The Neumann gap of a polyomino of 19 squares

A · · · B ·
C · D E F ·
G H I J K ·
L M N O P Q
R S · · · ·

With ∂ψ/∂n = 0 on the boundary of these 19 unit squares, the continuum −∇² has λ₁ = 0. Bound λ₂. How good are the upper bounds from its area and moments?

Bounds are rounded outwards (lower ones down, upper ones up). Widths and ratios come from the printed bounds.

Let m be the mean of ψ on a square. Over adjacent pairs, Σ(m − m′)² ≤ ∫|∇ψ|², and the variance within the squares is at most ∫|∇ψ|²/π². Adding the variances between and within them gives 1/λ₂ ≤ 1/a + 1/π², where a is the gap of the squares' graph Laplacian.

Dropping EJ, FK, LM, MN, NO, OP and RS leaves a tree. Join every pair of squares by its path. By Cauchy–Schwarz, 19/a is at most the largest total length of the paths through one link.

link | smaller side | sizes | each side's summed distances to it | total length
HI | ACGHLMRS | 8, 11 | 14, 23 | 8×11 + 11×14 + 8×23 = 426
GH | ACGLR | 5, 14 | 6, 37 | 5×14 + 14×6 + 5×37 = 339
IJ | JKOPQ | 5, 14 | 7, 33 | 5×14 + 14×7 + 5×33 = 333
DI | BDEF | 4, 15 | 6, 35 | 4×15 + 15×6 + 4×35 = 290
DE | BEF | 3, 16 | 3, 50 | 3×16 + 16×3 + 3×50 = 246
JK | KPQ | 3, 16 | 3, 48 | 3×16 + 16×3 + 3×48 = 240
EF | BF | 2, 17 | 1, 66 | 2×17 + 17×1 + 2×66 = 183
KP | PQ | 2, 17 | 1, 64 | 2×17 + 17×1 + 2×64 = 179
CG | AC | 2, 17 | 1, 54 | 2×17 + 17×1 + 2×54 = 159
GL | LR | 2, 17 | 1, 54 | 2×17 + 17×1 + 2×54 = 159
HM | MS | 2, 17 | 1, 45 | 2×17 + 17×1 + 2×45 = 141
BF | B | 1, 18 | 0, 83 | 18 + 83 = 101
PQ | Q | 1, 18 | 0, 81 | 18 + 81 = 99
AC | A | 1, 18 | 0, 71 | 18 + 71 = 89
LR | R | 1, 18 | 0, 71 | 18 + 71 = 89
MS | S | 1, 18 | 0, 62 | 18 + 62 = 80
JO | O | 1, 18 | 0, 53 | 18 + 53 = 71
IN | N | 1, 18 | 0, 44 | 18 + 44 = 62

So a ≥ 19/426 and λ₂ ≥ 0.0444. The full Laplacian has the diagonal (1, 1, 2, 2, 3, 3, 3, 3, 4, 4, 3, 3, 4, 3, 3, 3, 1, 2, 2). With 0.161 taken off it, the pivots are 0.839, 0.839, 0.647, 1.84, 2.30, 1.21, 1.29, 2.07, 2.64, 2.58, 1.18, 1.69, 1.93, 1.10, −0.240, 23.2, 0.796, 1.10, 0.028. Only O's is negative, so a > 0.161 and λ₂ ≥ 0.158. From above, try a bilinear ψ with these corner values:

 22  22   ·   · −14 −14   ·
 20  20  −5  −7 −12 −13   ·
 15  12   0  −6 −10 −12   ·
 12   9   3  −4  −9 −12 −14
 10   9   5  −3  −9 −13 −14
 10   9   9   ·   ·   ·   ·

Summed from A to S, ∫|∇ψ|² = (24 + 16 + 276 + 166 + 136 + 28 + 108 + 522 + 292 + 136 + 40 + 34 + 160 + 352 + 184 + 76 + 16 + 6 + 64)/6 = 1318/3, ∫ψ² = (15888 + 6328 + 10236 + 808 + 2824 + 4984 + 5238 + 1548 + 256 + 1960 + 4180 + 3616 + 1600 + 178 + 1498 + 4198 + 6328 + 3252 + 2332)/36 = 19313/9 and ∫ψ = 7/4. Without its mean, ψ gives λ₂ ≤ 0.205. On triangles of diameter h, Crouzeix–Raviart elements with Liu's correction, and conforming linear ones, give these lower and upper bounds:

h | edges | lower | upper | width/upper | time
1 | 127 | 0.172 | 0.206 | 17% | 9 ms
1/2 | 482 | 0.181 | 0.195 | 7.2% | 20 ms
1/4 | 1876 | 0.1854 | 0.1904 | 2.6% | 40 ms
1/8 | 7400 | 0.1868 | 0.1888 | 1.1% | 0.3 s (also bounding λ₃ to λ₆)

From the picture's lower left corner, the centroid is (97/38, 91/38), the variances of x and y are 11977/4332 and 6241/4332, and their covariance is 78/361. So 4x + y, less its mean, gives λ₂ ≤ 0.359, which is 1.9 times the table's 0.1888. The disc of equal area (Szegő–Weinberger) gives 1.8412²π/19 ≤ 0.561, or 3.0 times.